Three proposed lower bounds for three attracting masses, 2, 2 and 3

In the 3D continuum (ħ = 1), three particles with masses 2, 2 and 3 have
H = p₁²/4 + p₂²/4 + p₃²/6 − 2/r₁₂ − 1/r₁₃ − 3/r₂₃.
E is the bottom of the spectrum at zero total momentum, with no exchange symmetry imposed.
Test these claims.
(a) The local energy of exp(−2r₁₂ − 1.2r₁₃ − 3.6r₂₃) is −8 − 1.2·cos θ₁ − 3.6·cos θ₂ − 1.44·cos θ₃, with θᵢ the angle at i. A triangle's cosines sum to at most 3/2, at 60°, so E ≥ −8 − (1.2 + 3.6 + 1.44)/2.
(b) E is concave in the inverse masses and couplings, so they may be replaced by their means, 4/9 and 2. Hall and Post's bound then gives E ≥ −(9/8)·2²/(4/9).
(c) Give the pairs 4/7, 5/7 and 5/7 of their own relative kinetic energy, which divides their ground states by those numbers: E ≥ −2/(4/7) − 0.6/(5/7) − 5.4/(5/7).

Final and intermediate bounds are rounded outwards (lower ones down, upper ones up) unless marked otherwise, with their coefficients rounded in the safe direction. Gaps come from the printed bounds.

1. A trial state. Any state's mean energy bounds E from above. Put r₁₂ = x + y, r₁₃ = x + z, r₂₃ = y + z, with volume r₁₂r₁₃r₂₃ dx dy dz. For the weight exp(−αx − βy − γz), let Π = αβγ. In units of 1/Π³, the overlap (the integral of 1) is 2(α + β + γ)(αβ + αγ + βγ) − 4Π, and the integral of 1/r₁₂ is 2α²β² + (α + β + γ)Π. By parts, ψ = e^(−F) has ⟨p²⟩ = ⟨∇²F⟩/2. Take ψ = exp(−r₁₂/2 − r₁₃/2 − r₂₃).
ψ² has (α, β, γ) = (2, 3, 3), Π = 18 and overlap 2·8·21 − 4·18 = 264. 1/r₁₂ gives 2·6² + 144 = 216, 1/r₁₃ gives 2·6² + 144 = 216 and 1/r₂₃ gives 2·9² + 144 = 306.
Then p₁² gives (1/2)·216 + (1/2)·216 = 216, p₂² gives (1/2)·216 + 306 = 414 and p₃² gives (1/2)·216 + 306 = 414. The kinetic energy is (1/4)·216 + (1/4)·414 + (1/6)·414 = 453/2 and the net attraction is 2·216 + 216 + 3·306 = 1566.
Multiplying the exponents by λ gives ⟨H⟩ ≤ 0.85796λ² − 5.9318λ. At λ ≈ 3.457, E ≤ −5.9318²/(4·0.85796) ≤ −10.25.

2. A bound that holds. Each of these momenta is conjugate to its pair's separation, and is squared using p₁ + p₂ + p₃ = 0:
k₁₂ = 0.7p₁ − 0.3p₂, k₁₂² = 0.7p₁² + 0.3p₂² − 0.21p₃²
k₁₃ = 2p₁/3 − p₃/3, k₁₃² = 2p₁²/3 − 2p₂²/9 + p₃²/3
k₂₃ = p₂/2 − p₃/2, k₂₃² = −p₁²/4 + p₂²/2 + p₃²/2
The kinetic energy is at least 0.337k₁₂² + 0.159k₁₃² + 0.368k₂₃², term by term:
p₁²: 0.7·0.337 + (2/3)·0.159 − (1/4)·0.368 ≤ 1/4
p₂²: 0.3·0.337 − (2/9)·0.159 + (1/2)·0.368 ≤ 1/4
p₃²: −0.21·0.337 + (1/3)·0.159 + (1/2)·0.368 ≤ 1/6
As ak² − g/r ≥ −g²/(4a), E ≥ −(4/0.337 + 1/0.159 + 9/0.368)/4 ≥ −10.66.

3. The claims.
(a) comes to −11.12. That's true, as E ≥ −10.66, but the argument fails. With unequal weights the equilateral triangle isn't the worst: the cosine terms reach (3.6·1.44/1.2 + 3.6·1.2/1.44 + 1.44·1.2/3.6)/2 = 3.9, not 3.12.
(b) comes to −10.13 (rounded down), and is false: the trial state lies at least 0.12 below it. Concavity runs the other way: the symmetric system is the mean of the six relabellings of this one, so its energy is at least E.
(c) comes to −11.9, and is sound. At zero total momentum the pairs' kinetic energies add up to the total with the weights (mᵢ + mⱼ)/7, which are 4/7, 5/7 and 5/7.

Result: −10.66 ≤ E ≤ −10.25. Relative to the trial state's total binding, 10.25, the gaps are 4.0% (shared kinetic energy) and 16.1% (claim (c)).